Delsarte–Yudin bounds for 32 particles on the sphere S² with the Gaussian core exp(−6r²)

N = 32 classical particles lie on the unit sphere in ℝ³, and r is the chord between two. The energy E sums exp(−6r²) over all 496 pairs, and E₀ is its minimum.

Bounds are rounded outwards (lower ones down, upper ones up). Gaps come from the printed bounds, and shares of the gap are rounded so that they add up.

With t = x·y = 1 − r²/2, a pair has f(t) = exp(12t − 12). The zonal polynomials of S² are P₁ = t, P₂ = (3t² − 1)/2, P₃ = (5t³ − 3t)/2, P₄ = (35t⁴ − 30t² + 3)/8, P₅ = (63t⁵ − 70t³ + 15t)/8, P₆ = (231t⁶ − 315t⁴ + 105t² − 5)/16, … By the addition theorem, each structure factor S_k = 1 + (1/16) Σ_pairs P_k(t) is a sum of squares. For h = Σ c_k P_k,
E = 512 c₀ − 16 h(1) + Σ_pairs (f − h) + 16 Σ_(k≥1) c_k S_k,
so E₀ ≥ 512 c₀ − 16 h(1) if h ≤ f and c₁, c₂, … ≥ 0.

Where should h touch f? The uniform moments are ⟨t^j⟩ = 0, 1/3, 0, 1/5, 0, 1/7, 0, 1/9, 0, … If S₁ to S_m vanished, a particle's 31 partners would have Σ t^j = 32⟨t^j⟩ − 1 = −1, 29/3, −1, 27/5, −1, 25/7, −1, 23/9, −1, … up to j = m. Rule m, the Gauss or Radau quadrature for these sums, puts w partners at each root t of a polynomial. As f's derivatives are nonnegative, its Hermite interpolant there is an h ≤ f. Each has c_k ≥ 0, and proves E₀ ≥ 16 Σ w f. The last column is the rule's own 1 + Σ w P_(m+1)(t), which no real configuration can make negative. All entries are calculated from the unrounded t and w.
m | polynomial | t (w) | f(t) | lower bound | S_(m+1)
1 | 31t + 1 | −1/31 (31) | 4.172×10⁻⁶ | 0.002 | −14
2 | (t + 1)(45t − 13) | −1 (7.72), 0.289 (23.28) | 3.775×10⁻¹¹, 0.0001968 | 0.07 | −15
3 | 42t² + 3t − 13 | −0.593 (15.4), 0.522 (15.6) | 4.977×10⁻⁹, 0.003219 | 0.80 | −10
4 | (t + 1)(65t² − 20t − 13) | −1 (3.41), −0.319 (15.74), 0.627 (11.85) | 3.775×10⁻¹¹, 1.335×10⁻⁷, 0.01135 | 2.15 | −10
5 | 115t³ + 15t² − 63t − 3 | −0.786 (8.46), −0.047 (13.59), 0.702 (8.95) | 4.950×10⁻¹⁰, 3.484×10⁻⁶, 0.02812 | 4.02 | −7.3
6 | (t + 1)(175t³ − 45t² − 75t + 9) | −1 (1.88), −3/5 (9.92), 0.116 (11.82), 0.742 (7.37) | 3.775×10⁻¹¹, 4.587×10⁻⁹, 2.460×10⁻⁵, 0.04499 | 5.31 | −6.7
7 | 140t⁴ + 35t³ − 105t² − 15t + 9 | −0.872 (5.13), −0.391 (9.67), 0.246 (9.93), 0.767 (6.27) | 1.750×10⁻¹⁰, 5.643×10⁻⁸, 0.0001173, 0.06122 | 6.158 | −4.1
8 | (t + 1)(189t⁴ − 14t³ − 126t² + 6t + 9) | −1 (1.12), −0.754 (6.3), −0.261 (9.04), 0.311 (8.76), 0.778 (5.78) | 3.775×10⁻¹¹, 7.188×10⁻¹⁰, 2.694×10⁻⁷, 0.0002581, 0.06935 | 6.455 | −1.6
9 | 441t⁵ + 315t⁴ − 350t³ − 210t² + 45t + 15 | −0.941 (2.49), −0.673 (6.05), −0.210 (8.43), 0.329 (8.35), 0.780 (5.68) | 7.690×10⁻¹¹, 1.917×10⁻⁹, 4.971×10⁻⁷, 0.0003185, 0.07108 | 6.5032 | 4.8
At m = 10, the rule has a root outside (−1, 1). Rule 9 has S₁₁ = 7.3, S₁₂ = −3.8, S₁₃ = −0.60, S₁₄ = 1.1, S₁₅ = −0.24.

For an explicit h of degree 5, round the nodes to −0.8, −0.8, 0, 0, 0.7, 0.7 (doubled where h is tangent). Calculated unrounded and shown to 5 decimals (or to one digit where that would give 0), f's divided differences are
order 0: 4×10⁻¹⁰, 4×10⁻¹⁰, 0.00001, 0.00001, 0.02732, 0.02732
order 1: 5×10⁻⁹, 0.00001, 0.00007, 0.03903, 0.32788
order 2: 0.00001, 0.00008, 0.05564, 0.41266
order 3: 0.00009, 0.03704, 0.51002
order 4: 0.02463, 0.31532
order 5: 0.19379
h = 4×10⁻¹⁰ + (5×10⁻⁹)(t + 0.8) + 0.00001(t + 0.8)² + 0.00009(t + 0.8)²t + 0.02463(t + 0.8)²t² + 0.19379(t + 0.8)²t²(t − 0.7)
= 0.00001 + 0.00007t − 0.0709t² − 0.05351t³ + 0.19904t⁴ + 0.19379t⁵
= 0.01618 + 0.05102 P₁ + 0.06647 P₂ + 0.06472 P₃ + 0.0455 P₄ + 0.02461 P₅.
Here f − h = (t + 0.8)²t²(t − 0.7)² f⁽⁶⁾(ξ)/720 ≥ 0, h(1) = 0.2685 and E₀ ≥ 3.9.

Rule 9 violates S₁₂ ≥ 0. Linear programs go further, with h ≤ f proved in interval arithmetic.
degree | k > 9 held at S_k ≈ 0 | nearest shells t (w) with w ≥ 0.01, uncertified | lower bound | next S_k ≤ −0.002 (k ≤ 28) | seconds
12 | 12 | −0.194 (8.08), 0.332 (8.26), 0.78 (5.67) | 6.5077 | S₁₃ = −4.6 | 0.09
13 | 12, 13 | −0.12 (5.61), 0.34 (7.97), 0.78 (5.64) | 6.5162 | S₁₄ = −3.6 | 0.1
14 | 12, 13, 14 | 0.032 (3.11), 0.353 (7.34), 0.781 (5.61) | 6.5243 | S₁₅ = −3.1 | 0.1
15 | 12, 13, 14, 15 | 0.166 (3.52), 0.376 (5.93), 0.781 (5.57) | 6.5311 | S₁₆ = −1.8 | 0.1
28 | 12, 13, 14, 15, 16, 17, 23, 24, 25, 26 | 0.224 (4.55), 0.397 (4.56), 0.782 (5.55) | 6.5342 | – | 0.2

The best of 1000 numerical descents has, numerically, the point group Ih, 2 kinds of site (20 + 12) and the Delaunay coordinations 5 (×12), 6 (×20). Its pairs lie at t = −1 (×16), −0.795 (×60), −0.745 (×30), −0.447 (×30), −1/3 (×60), −0.188 (×60), 0.188 (×60), 1/3 (×60), 0.447 (×30), 0.745 (×30), 0.795 (×60), where f = 4×10⁻¹¹, 4×10⁻¹⁰, 8×10⁻¹⁰, 3×10⁻⁸, 1.125×10⁻⁷, 6.469×10⁻⁷, 5.836×10⁻⁵, 0.0003355, 0.001316, 0.04709, 0.08508 (at the unrounded t). Its verified energy gives 6.5342 ≤ E₀ ≤ 6.5807. Relative to the upper bound, the gap is 100% at degree 1, 99% at 2, 88% at 3, 67% at 4, 39% at 5, 19% at 6, 6.4% at 7, 1.9% at 8, 1.2% at 9, 1.1% at 12, 0.98% at 13, 0.86% at 14, 0.75% at 15 and 0.71% at 28.

Of the remaining gap of 0.0465, Σ (f − h) supplies 44.4% (all shares are uncertified, and from unrounded values). Here the trial's pairs are assigned to the relaxed optimum's nearest shell in t, for the first 7 of 11:
r | partners, relaxed | partners, trial | share of gap
0.661 | 5.55 | 5.63 | 42.5%
1.098 | 4.56 | 5.63 | 1.5%
1.246 | 4.55 | 3.75 | under 0.1%
1.328 | 0.019 | 0 | 0%
1.556 | 6.41 | 3.75 | under 0.1%
1.691 | 2.92 | 5.63 | 0.4%
1.827 | 0.82 | 0 | 0%
The S_k supply 55.6%, with 0.6% from those that the next table leaves out. Forbidding P_k at degree 28 adds the last column to the relative gap. A 0 means zero within the solvers' tolerance.
k | c_k | relaxed S_k | trial S_k | share of gap | loss
1 | 0.0938 | 0 | 0 | 0% | 99%
2 | 0.129 | 0 | 0 | 0% | 99%
6 | 0.0537 | 0 | 0.011 | 20.1% | 31%
7 | 0.0278 | 0 | 0 | 0% | 15%
8 | 0.0111 | 0 | 0 | 0% | 4.5%
9 | 0.00273 | 0 | 0 | 0% | 0.52%
10 | 0 | 6.5 | 7.6 | 0% | 0
11 | 0 | 2.4 | 0 | 0% | 0
12 | 0.000671 | 0 | 1.4 | 31.7% | 0.25%
16 | 0.000202 | 0 | 0.46 | 3.2% | 0.025%

No slack term can exceed the gap, so a ground state has every r ≥ 0.41 (by interval bounds on the last f − h; the trial's least is 0.641) and S₁ ≤ 0.0465/(16c₁) ≤ 0.031, or |Σx| ≤ 1.0.